Bounds on the charge gap of p-quinone methide in the Pariser–Parr–Pople model

The molecule is C₇H₆O, with the SMILES C=C1C=CC(=O)C=C1. Its eight heavy atoms, numbered in that order, have one π orbital each, and the eight bonds are 1–2–3–4–5–6, 7–8, 2–8 and 5–7. The Hamiltonian is H = −t Σ hᵢⱼ + Σ εᵢnᵢ + U Σ nᵢ↑nᵢ↓ + Σ Vᵢⱼ(nᵢ − 1)(nⱼ − 1), where hᵢⱼ = Σσ (c†ᵢσ cⱼσ + h.c.) hops along a bond. Here t = 2.4 eV and U = 11.26 eV. The site energy εᵢ is −4 eV on oxygen 6, and 0 elsewhere. The geometry is idealized as flat, with bonds of 1.4 Å, regular rings and radial bonds from the rings. The last sum has each pair of atoms once. At r Å apart, Vᵢⱼ is Ohno's form U/√(1 + (Ur/14.4)²) rounded to 0.01 eV, which at the shortest distances gives 7.59 eV at 1.40 Å, 5.25 eV at 2.425 Å and 4.68 eV at 2.80 Å.

E(N) is the lowest energy of this finite lattice model with N π electrons and any spin. We bound Δ = E(9) + E(7) − 2E(8), the model's ionization energy less its electron affinity.

Bounds are rounded outwards (lower ones down, upper ones up). Differences and percentages come from the printed numbers.

The Hückel levels are −5.8524, −4.5045, −2.4000, −2.2418, 0.1923, 2.4000, 3.2805 and 5.1259 eV, so eight free electrons close a shell below a gap of 2.4341 eV. Atom by atom, the frontier orbitals are (0.41, 0.38, −0.03, −0.41, −0.35, 0.48, −0.41, −0.03) at −2.2418 eV and (0.74, −0.06, −0.37, 0.09, 0.36, −0.21, 0.09, −0.37) at 0.1923 eV. The interaction alone is least for occupations such as 11111110, 11111111 and 21111111, with 7, 8 and 9 electrons.

energy | N = 7 | N = 8 | N = 9 | second difference
free electrons | −27.7556 | −29.9974 | −29.8051 | 2.4341
least interaction energy | 0 | 0 | 11.26 | 11.26
best determinant found (upper bounds) | −21.511 | −20.533 | −13.023 | 6.532
Lanczos vector (upper bounds) | −22.403 | −21.700 | −13.789 | 7.208

The Lanczos vectors have spins 1/2, 0 and 1/2. To prove Δ > 0, lower bounds on E(7) and E(9) must add up to more than 2×(−21.700) = −43.400 eV. For each N we minimize ⟨H⟩ over moments for which ⟨A†B⟩ is a positive semidefinite matrix and ⟨A†(Σnᵢ − N)⟩ = 0, averaging over the symmetry (3↔8, 4↔7), and verify the dual solution in interval arithmetic. For N = 7 and 9 every multiplet has a member with total Sᶻ = ½, so that is fixed too. Rung 0 draws A and B from 1, cᵢσ, nᵢ, nᵢ↑nᵢ↓, cᵢ↑cᵢ↓ and the spins Sᵢ, and each later rung adds a family, all together with adjoints, spin-rotated images and i ↔ j.

rung | added | most moments | seconds | E(7) ≥ | E(8) ≥ | E(9) ≥ | Δ ≥ | Δ ≤
0 | – | 246 | 0.4 | −28.016 | −27.839 | −19.180 | −3.796 | 19.486
1 | nᵢ↓cᵢ↑ on the 8 atoms | 350 | 0.5 | −25.503 | −24.529 | −16.650 | 1.247 | 12.866
2 | c†c and cc on all 28 pairs (the D, Q and G conditions) | 1906 | 38 | −22.662 | −21.922 | −13.977 | 6.761 | 7.652
3 | Sᶻᵢcⱼ↑ + S⁻ᵢcⱼ↓ on the 8 bonds | 2120 | 46 | −22.660 | −21.914 | −13.975 | 6.765 | 7.636
4 | nᵢcⱼ↑ on the 8 bonds | 2516 | 52 | −22.640 | −21.884 | −13.964 | 6.796 | 7.576
5 | c†ⱼ↓cᵢ↑cᵢ↓ on the 8 bonds | 3054 | 68 | −22.620 | −21.869 | −13.953 | 6.827 | 7.546
6 | Sᶻᵢcₖ↑ + S⁻ᵢcₖ↓ on the 10 pairs i, k two bonds apart | 3948 | 136 | −22.599 | −21.851 | −13.941 | 6.860 | 7.510

Rung 1 is the first to prove Δ > 0. By the last, eight electrons are favoured over both 7 and 9 for every chemical potential between −21.700 + 22.599 = 0.899 and −13.941 + 21.700 = 7.759 eV. From rung 2 on, the interaction provably widens the free gap of 2.4341 eV. Rung 2 shows that the determinants' 6.532 eV is too low. The last brackets on the three energies are 0.196, 0.151 and 0.152 eV wide, which makes that on Δ 0.650 eV wide, or 9.0% of the trial states' |Δ|.

Rung 4 gives these bounds when it is told less about the sector.

rung 4 with | E(7) ≥ | E(8) ≥ | E(9) ≥ | Δ ≥ | Δ ≤
no condition on Sᶻ | −22.765 | −21.884 | −14.072 | 6.563 | 7.576
only ⟨Σnᵢ⟩ = N | −22.771 | −21.886 | −14.075 | 6.554 | 7.580

These are some of the last rung's uncertified moments, with the symmetry-averaged trial states' in brackets.

moment | N = 7 | N = 8 | N = 9
⟨n₁⟩ | 0.589 (0.573) | 0.921 (0.923) | 1.149 (1.147)
⟨n₂⟩ | 0.988 (0.994) | 0.998 (1.003) | 1.057 (1.056)
⟨n₃⟩ | 0.890 (0.890) | 0.975 (0.974) | 1.048 (1.045)
⟨n₄⟩ | 0.892 (0.895) | 0.980 (0.982) | 1.075 (1.078)
⟨n₅⟩ | 0.797 (0.796) | 0.761 (0.747) | 0.787 (0.780)
⟨n₆⟩ | 1.063 (1.067) | 1.409 (1.416) | 1.762 (1.773)
Σ⟨nᵢ↑nᵢ↓⟩ | 1.058 (1.127) | 1.533 (1.571) | 2.231 (2.282)